Seven quantum particles joined as a network of 15 bonds: bounds from springs

Seven distinguishable particles of mass 1 move in the three-dimensional continuum at zero total momentum. They are bonded along 14, 15, 16, 17, 24, 25, 27, 34, 35, 36, 46, 47, 56, 57, 67, and H = Σpᵢ²/2mᵢ + Σ_bonds v(r), with ħ = 1. Bound the ground-state energy E for v = ln r and v = r.

Bounds are rounded outwards (lower ones down, upper ones up), and the constants in their formulas in the safe direction. Percentages come from the printed numbers.

If the kinetic energy is at least Σap², with each p conjugate to its bond, then E is at least the sum of the lowest levels e(a) of ap² + v. The naive split divides each particle's 1/2m equally among its bonds. Any springs kr²/2 on the bonds give a split that wastes nothing: if their ground state has ⟨r²⟩ = (3/2)D on a bond, then a = kD²/2 and p = Σₗ⟨rₗ·r⟩pₗ/⟨r²⟩ (optimized Hall–Post). In the tables D, a and e are rounded down in turn, and sums count each bond of a row. For k = 1 the normal modes' z = ω² solve (z − 5)(z − 7)(z² − 9z + 17)(z² − 9z + 19) = 0, and are 2.70, 3.38, 5, 5.62, 6.30, 7, so Σω = ΣD ≈ 13.24.
bonds | naive a | D | a
14, 15 | 1/8 + 1/10 = 9/40 | 0.874449 | 0.382330
16, 17 | 1/8 + 1/10 = 9/40 | 0.864125 | 0.373356
24, 25, 34, 35 | 1/6 + 1/10 = 4/15 | 0.942263 | 0.443929
27, 36 | 1/6 + 1/10 = 4/15 | 0.928039 | 0.430628
46, 47, 56, 57 | 1/10 + 1/10 = 1/5 | 0.827408 | 0.342301
67 | 1/10 + 1/10 = 1/5 | 0.832009 | 0.346119

For v = ln r, scaling gives e(a) ≥ 1.04433 + (ln a)/2. The best springs obey k ∝ 1/D, solved by iteration (0.05 s) and rounded.
bond | naive e | e at k = 1 | tuned k | D | a | e
14 (×2) | 0.2985 | 0.5635 | 0.93 | 0.90615 | 0.38181 | 0.5629
16 (×2) | 0.2985 | 0.5517 | 0.95 | 0.88657 | 0.37335 | 0.5517
24 (×4) | 0.3834 | 0.6382 | 0.83 | 1.01544 | 0.42791 | 0.6199
27 (×2) | 0.3834 | 0.6230 | 0.85 | 0.99235 | 0.41852 | 0.6088
46 (×4) | 0.2396 | 0.5082 | 0.99 | 0.85130 | 0.35873 | 0.5317
67 | 0.2396 | 0.5138 | 1 | 0.84556 | 0.35748 | 0.5299
Summing over bonds gives E ≥ 4.6924 (naive), 8.5758 (k = 1) and 8.5831 (tuned k). Parabolas α + 0.625 kr²/2 that touch v lie above it, so envelope theory gives Σα + (3/2)Σω ≤ −3.2958 + 18.9675 × √0.625, and E ≤ 11.6994. A Gaussian with variances sD has ⟨H⟩ ≤ 4.7419/s + 7.5 ln s + 4.8705, so E ≤ 8.9321 at s = 0.632. Write it as exp(−ρ²/4s). Any function of this hyperradius ρ sees at most −1.0538∇² + 15 ln ρ − 16.382 in 18 dimensions, the operator that reproduces those terms, so E ≤ 8.8642.
Thus 8.5831 ≤ E ≤ 8.8642. Relative to ⟨T⟩ = 7.5, the three splits fall short by 56%, 3.8% and 3.7%, and the envelope misses by 38%. Tuning the springs closes 3% of the gap left at k = 1.

For v = r, scaling gives e(a) ≥ 2.3381 a^(1/3). The best springs obey k ∝ 1/√D, solved by iteration (0.06 s) and rounded.
bond | naive e | e at k = 1 | tuned k | D | a | e
14 (×2) | 1.422 | 1.69697 | 0.97 | 0.886948 | 0.381538 | 1.69580
16 (×2) | 1.422 | 1.68359 | 0.98 | 0.872810 | 0.373280 | 1.68348
24 (×4) | 1.504 | 1.78361 | 0.93 | 0.969868 | 0.437399 | 1.77482
27 (×2) | 1.504 | 1.76561 | 0.94 | 0.951946 | 0.425914 | 1.75915
46 (×4) | 1.367 | 1.63555 | 1 | 0.836049 | 0.349488 | 1.64692
67 | 1.367 | 1.64161 | 1 | 0.836772 | 0.350093 | 1.64787
Summing over bonds gives E ≥ 21.547 (naive), 25.61059 (k = 1) and 25.61169 (tuned k). Parabolas α + 0.859 kr²/2 that touch v lie above it, so envelope theory gives Σα + (3/2)Σω ≤ 9.041 + 19.515 × √0.859, and E ≤ 27.128. A Gaussian with variances sD has ⟨H⟩ ≤ 4.8788/s + 22.684 √s, so E ≤ 25.686 at s = 0.57. Functions of its hyperradius see at most −1.0842∇² + 5.4215 ρ in 18 dimensions, so E ≤ 25.670.
Thus 25.61169 ≤ E ≤ 25.670. Relative to the best upper bound, the three splits fall short by 16%, 0.23% and 0.23%, and the envelope misses by 5.7%. Tuning the springs closes 2% of the gap left at k = 1.